The one-dimensional soft-Coulomb model of H₅⁺

Four electrons on a continuous line repel by w(r) = 1/√(r² + 1), in atomic units. Fixed nuclei of charges 1, 1, 1, 1 and 1 at x = −4.75, −1.75, 0.25, 2.25 and 4.75 attract each with v(x) = −1/√((x + 4.75)² + 1) − 1/√((x + 1.75)² + 1) − 1/√((x − 0.25)² + 1) − 1/√((x − 2.25)² + 1) − 1/√((x − 4.75)² + 1). E is the lowest singlet, and E′ the lowest triplet. Nuclear repulsion is not included.

Bounds, including those on v and orbital energies, are rounded outwards (lower ones down, upper ones up). Gaps come from the printed numbers.

Cutting the line at ±13 with Neumann conditions can only lower E, and v ≥ −0.416 outside. With one, two, three or four electrons out there, their repulsion dropped and the rest bounded as below, the energy is at least −4.888 − 0.416 = −5.304, −3.730 − 2 × 0.416 = −4.562, −2.121 − 3 × 0.416 = −3.369 or −4 × 0.416 = −1.664. So a lower bound for |x| < 13 holds on the whole line, up to −5.304.

At the nuclei, v(−4.75) = −1 − 1/√10 − 1/√26 − 1/√50 − 1/√91.25 = −1.758, v(−1.75) = −1/√10 − 1 − 1/√5 − 1/√17 − 1/√43.25 = −2.158, v(0.25) = −1/√26 − 1/√5 − 1 − 1/√5 − 1/√21.25 = −2.307, v(2.25) = −1/√50 − 1/√17 − 1/√5 − 1 − 1/√7.25 = −2.203 and v(4.75) = −1/√91.25 − 1/√43.25 − 1/√21.25 − 1/√7.25 − 1 = −1.845. Inside the cuts, orbitals 1 to 5 have energies of at least −2.121, −1.862, −1.627, −1.443, −1.238. Dropping w gives E ≥ −2 × 2.121 − 2 × 1.862 = −7.966.

A preliminary trial state gives E ≤ −5.7. Bazley's inequality w ≥ P[P(w + c)⁻¹P]⁻¹P − c holds for any projection P and shift c > 0. If P keeps the orbital products with energy under the cutoff −5.7 + 6c, all others stay at or above −5.7, and a finite matrix gives the bound. Projected singly, the pairs in the orbitals (1,1,2,2), even or odd under exchange, would trade means for harmonic means:
pair | number | ⟨w⟩ | 1/⟨1/(w + 0.02)⟩ − 0.02
(1,1) even | 1 | 0.620 | 0.513
(1,2) odd | 3 | 0.479 − 0.131 ≈ 0.348 | 0.300
(1,2) even | 1 | 0.479 + 0.131 ≈ 0.610 | 0.499
(2,2) even | 1 | 0.474 | 0.327
First order is about −7.966 + 0.620 + 3 × 0.348 + 0.610 + 0.474 ≈ −5.218. The cutoff −5.58 keeps 199 singlets and gives −5.719. The best trial state's main configurations in the first eight orbitals have these uncertified weights.
orbitals | energy | in that matrix's lowest state | in the best trial state
(1,1,2,4) | −2 × 2.121 − 1.862 − 1.443 = −7.547 | 0.3369 | 0.3336
(1,1,2,2) | −2 × 2.121 − 2 × 1.862 = −7.966 | 0.2517 | 0.2457
(1,2,2,3) | −2.121 − 2 × 1.862 − 1.627 = −7.472 | 0.0895 | 0.0908
(1,1,3,3) | −2 × 2.121 − 2 × 1.627 = −7.496 | 0.0900 | 0.0886
(1,1,4,4) | −2 × 2.121 − 2 × 1.443 = −7.128 | 0.0489 | 0.0494
(1,1,3,5) | −2 × 2.121 − 1.627 − 1.238 = −7.107 | 0.0419 | 0.0423
(1,2,3,4) | −2.121 − 1.862 − 1.627 − 1.443 = −7.053 | 0.0329 | 0.0346
all others | – | 0.1082 | 0.1150

Rayleigh–Ritz with walls at ±13 gives upper bounds, and gaps are relative to w's effect, 2.25.
c | cutoff | Neumann states | lower | upper | gap | time
0.02 | −5.58 | 199 | −5.7187 | −5.7104 | 0.37% | 0.12 s
0.15 | −4.8 | 557 | −5.7150 | −5.7119 | 0.14% | 0.28 s
0.3 | −3.9 | 1421 | −5.7137 | −5.7123 | 0.062% | 1.5 s
So −5.7137 ≤ E ≤ −5.7123. Removing electrons in turn (the least spin is lowest, by Lieb–Mattis) leaves H₅²⁺ in [−4.88754, −4.88694], costing 0.82476 to 0.82676, then H₅³⁺ in [−3.72906, −3.72905], costing 1.15788 to 1.15849, then H₅⁴⁺ in [−2.12049, −2.12048], costing 1.60856 to 1.60858.

The same method encloses the other state.
state | bound without w (inside the cuts) | main orbitals and weight | lower | upper | minus E
lowest triplet | −7.731 | (1,1,2,3), 38% | −5.6820 | −5.6796 | [0.0303, 0.0341]

Moving the five nuclei gives:
spacings | nuclear repulsion | that plus E | E′ − E
2, 1, 1, 1.5 | 4.2471 | [−2.9731, −2.9699] | [0.1399, 0.1489]
2.5, 1.5, 1.5, 2 | 3.2687 | [−3.0976, −3.0941] | [0.0645, 0.0733]
3, 2, 2, 2.5 | 2.63579 | [−3.0780, −3.0765] | [0.0303, 0.0341]
3.5, 2.5, 2.5, 3 | 2.2006 | [−3.0162, −3.0136] | [0.0122, 0.0180]
4.5, 3.5, 3.5, 4 | 1.6481 | [−2.8821, −2.8806] | [0.0015, 0.0048]
So along this path the total has a local minimum between (2, 1, 1, 1.5) and (3, 2, 2, 2.5).